Limits on short-range order in an alloy on the checkerboard lattice

The infinite checkerboard lattice consists of the integer points (x, y) with x + y odd, with metric R² = x² + y². Only symmetries that also keep the grid of points with x and y both even count. A fraction θ of the sites hold solute atoms (n = 1), and the rest host atoms (n = 0). Each symmetry class of pairs has a mean P = ⟨nᵢnⱼ⟩ and a Warren–Cowley parameter α = (P − θ²)/(θ − θ²).

class | R² | example | pairs per site
1 | 2 | (1,0) to (0,1) | 2
2 | 4 | (−1,0) to (1,0) | 1
3 | 8 | (−1,0) to (1,2) | 2
5 | 16 | (−3,0) to (1,0) | 1

Bound α₅ from both sides, over all arrangements with (θ, α₁, α₂, α₃) = (1/4, −0.3, 0, 0), (1/5, −0.25, −0.1, 0.75), (1/2, 0.25, −0.3, 0), (1/3, −0.2, 0.7, −0.35) or (2/5, −0.6, 0.5, 0.05).

An inequality that holds in every state of a small cluster can be averaged over all the cluster's symmetry images. That makes it a linear constraint on the moments (θ, P₁, P₂, P₃, P₅) in any configuration, periodic or not. Below, a, b, c, … are the values on a cluster's sites, in order, and brackets give the classes of their pairs. Coexisting domains of periodic structures attain any weighted mean of their moments.

For (1/4, −0.3, 0, 0), P = (1 + 3α)/16.
Trivially P₁ ≥ 0, so α₁ ≥ −1/3. Let I be solute atoms only where y ≡ 1 mod 4 (4-site cell), with moments (1/4, 0, 0, 0, 1/4). Pure I attains it.
On the pair a (1,0), b (0,1) [in class 1], L₁ = ⟨b(1−a)⟩ = θ − P₁ ≥ 0.
P₁ = θ − L₁ ≤ 1/4, so α₁ ≤ 1. Let II be the pure host, with moments (0, 0, 0, 0, 0). Let III be the pure solute, with moments (1, 1, 1, 1, 1). The mixture (3/4) II + (1/4) III attains it.

Now fix α₁ = −0.3, so that P₁ = 1/160.
Trivially P₂ ≥ 0, so α₂ ≥ −1/3. Let IV be solute atoms only at (1,0), (0,1), (2,1), (4,1), (1,2), (1,4), with periods (6,0), (0,6) (18-site 3×3 cell), with moments (1/3, 1/9, 0, 0, 0). The mixture (3/160) II + (37/40) I + (9/160) IV attains it.
On (−1,0), (1,0) [in class 2], L₂ = ⟨b(1−a)⟩ = θ − P₂ ≥ 0.
P₂ = θ − L₂ ≤ 1/4, so α₂ ≤ 1. Let V be solute atoms only where x ≡ 0 mod 2 (2-site cell), with moments (1/2, 0, 1/2, 1/2, 1/2). The mixture (81/160) II + (39/80) V + (1/160) III attains it.

Now fix α₂ = 0, so that P₁ = 1/160 and P₂ = 1/16.
Trivially P₃ ≥ 0, so α₃ ≥ −1/3. Let VI be solute atoms only where y ≡ 0 mod 4 (4-site cell), with moments (1/4, 0, 1/4, 0, 1/4). Let VII be solute atoms only at (1,−4), (0,−1), (4,−1), (−1,0), (1,0), (−4,1), (0,1), (4,1), (5,2), (−1,4), (1,4), (2,5), with periods (6,6), (6,−6) (36-site 3√2×3√2 cell), with moments (1/3, 1/9, 1/6, 0, 0). The mixture (3/160) II + (57/80) I + (17/80) VI + (9/160) VII attains it.
On (−1,0), (1,2) [in class 3], L₃ = ⟨a(1−b)⟩ = θ − P₃ ≥ 0.
P₃ = θ − L₃ ≤ 1/4, so α₃ ≤ 1. Let VIII be solute atoms only at (0,1), with periods (2,2), (2,−2) (4-site √2×√2 cell), with moments (1/4, 0, 0, 1/4, 1/4). Let IX be solute atoms only where x + y ≡ 1 mod 4 (4-site √2×√2 cell), with moments (1/2, 1/4, 0, 1/2, 1/2). The mixture (3/20) II + (7/10) VIII + (1/8) V + (1/40) IX attains it.

Now fix α₃ = 0, so that P₁ = 1/160, P₂ = 1/16 and P₃ = 1/16.
Trivially P₅ ≥ 0, so α₅ ≥ −1/3. Let X be solute atoms only at (3,0), (−2,1), (0,1), (3,2), with periods (4,4), (4,−4) (16-site 2√2×2√2 cell), with moments (1/4, 0, 0, 0, 0). Let XI be solute atoms only where 5x + y ≡ 1, 3 mod 12 (12-site cell), with moments (1/3, 0, 1/6, 1/6, 0). Let XII be solute atoms only where 3x + y ≡ 1, 3 mod 8 (8-site cell), with moments (1/2, 1/8, 1/4, 1/4, 0). The mixture (3/20) II + (1/2) X + (3/10) XI + (1/20) XII attains it.
On (−3,0), (1,0) [in class 5], L₄ = ⟨b(1−a)⟩ = θ − P₅ ≥ 0.
P₅ = θ − L₄ ≤ 1/4, so α₅ ≤ 1. Let XIII be solute atoms only at (1,0), (0,1), (2,1), (1,2), with periods (4,0), (0,4) (8-site 2×2 cell), with moments (1/2, 1/4, 0, 0, 1/2). The mixture (3/20) II + (7/10) I + (1/8) V + (1/40) XIII attains it. These bounds on α₅ span 100% of a lone pair's range, −1/3 to 1.

For (1/5, −0.25, −0.1, 0.75), P = (1 + 4α)/25, so P₁ = 0, P₂ = 3/125 and P₃ = 4/25.
On the right triangle a (−1,0), b (3,0), c (1,2) [ac, bc in class 3; ab in 5], the integer N = a+b−c has ⟨N⟩ = θ and ⟨N²⟩ = 3θ − 4P₃ + 2P₅, so N(N−1) ≥ 0 gives L₅ = θ − 2P₃ + P₅ ≥ 0.
P₅ = 2P₃ + L₅ − θ ≥ 3/25, so α₅ ≥ 1/2. Let XIV be solute atoms only where 3x + y ≡ 1 mod 8 (8-site cell), with moments (1/4, 0, 0, 1/8, 0). The mixture (31/125) II + (16/125) XIV + (12/25) VIII + (18/125) XI attains it.
P₅ = θ − L₄ ≤ 1/5, so α₅ ≤ 1. The mixture (31/125) II + (4/25) I + (68/125) VIII + (6/125) V attains it. These bounds on α₅ span 40% of a lone pair's range, −1/4 to 1. They rule out α₅ = 0.

For (1/2, 0.25, −0.3, 0), P = (1 + α)/4, so P₁ = 5/16, P₂ = 7/40 and P₃ = 1/4.
On (−1,0), (1,0), (3,0) [ab, bc in 2; ac in 5], (a+b+c−1)(a+b+c−2) ≥ 0 gives L₆ = 1 − 3θ + 2P₂ + P₅ ≥ 0.
P₅ = 3θ + L₆ − 1 − 2P₂ ≥ 3/20, so α₅ ≥ −2/5. Let XV be solute atoms only where x − y ≡ 1, 3 mod 8 (8-site cell), with moments (1/2, 3/8, 1/4, 1/4, 0). The mixture (1/10) XII + (3/20) XIII + (3/20) IX + (3/5) XV attains it.
P₅ = θ − L₄ ≤ 1/2, so α₅ ≤ 1. The mixture (3/40) II + (1/5) VIII + (1/2) XIII + (1/20) IX + (7/40) III attains it. These bounds on α₅ span 70% of a lone pair's range, −1 to 1.

For (1/3, −0.2, 0.7, −0.35), P = (1 + 2α)/9, so P₁ = 1/15, P₂ = 4/15 and P₃ = 1/30.
On the sites of L₆, (a−b+c)(a−b+c−1) ≥ 0 gives L₇ = θ − 2P₂ + P₅ ≥ 0.
P₅ = 2P₂ + L₇ − θ ≥ 1/5, so α₅ ≥ 2/5. Let XVI be solute atoms only where y ≡ 0, 3, 5 mod 8 (8-site cell), with moments (3/8, 0, 1/4, 1/8, 1/8). Let XVII be solute atoms only at (1,0), (3,0), (0,1), (0,3), with periods (4,0), (0,4) (8-site 2×2 cell), with moments (1/2, 1/4, 1/2, 0, 1/2). The mixture (2/5) VI + (3/10) VII + (2/15) XVI + (1/30) V + (2/15) XVII attains it.
P₅ = θ − L₄ ≤ 1/3, so α₅ ≤ 1. The mixture (2/3) VI + (1/15) V + (2/15) XIII + (2/15) XVII attains it. These bounds on α₅ span 40% of a lone pair's range, −1/2 to 1. They rule out α₅ = 0.

For (2/5, −0.6, 0.5, 0.05), P = (4 + 6α)/25, so P₁ = 2/125, P₂ = 7/25 and P₃ = 43/250.
P₅ = 2P₂ + L₇ − θ ≥ 4/25, so α₅ ≥ 0. The mixture (9/500) VII + (97/125) XVI + (11/100) V + (2/25) XII + (2/125) XVII attains it.
On a (−1,0), b (3,0), c (0,1), d (1,2), e (2,3), add these lines, whose means follow the arrows:
  b − (c + d + e) → −2θ
  2ac + cd + de → 4P₁
  ad + ce → 2P₃
  −2ab → −2P₅
  be − bc → 0, in a further class 4, with R² = 10
Over 2⁵ states the least sum is −1, so L₈ = 1 − 2θ + 4P₁ + 2P₃ − 2P₅ ≥ 0.
P₅ = (1 − 2θ + 4P₁ + 2P₃ − L₈)/2 ≤ 38/125, so α₅ ≤ 3/5. Let XVIII be solute atoms only where y ≡ 0 mod 3 (6-site cell), with moments (1/3, 0, 1/6, 0, 1/6). The mixture (2/125) VI + (72/125) XVIII + (43/125) V + (6/125) XIII + (2/125) XVII attains it. These bounds on α₅ span 36% of a lone pair's range, −2/3 to 1.

The searches whose results were kept took 0.07 s, with candidate clusters and inequalities already listed.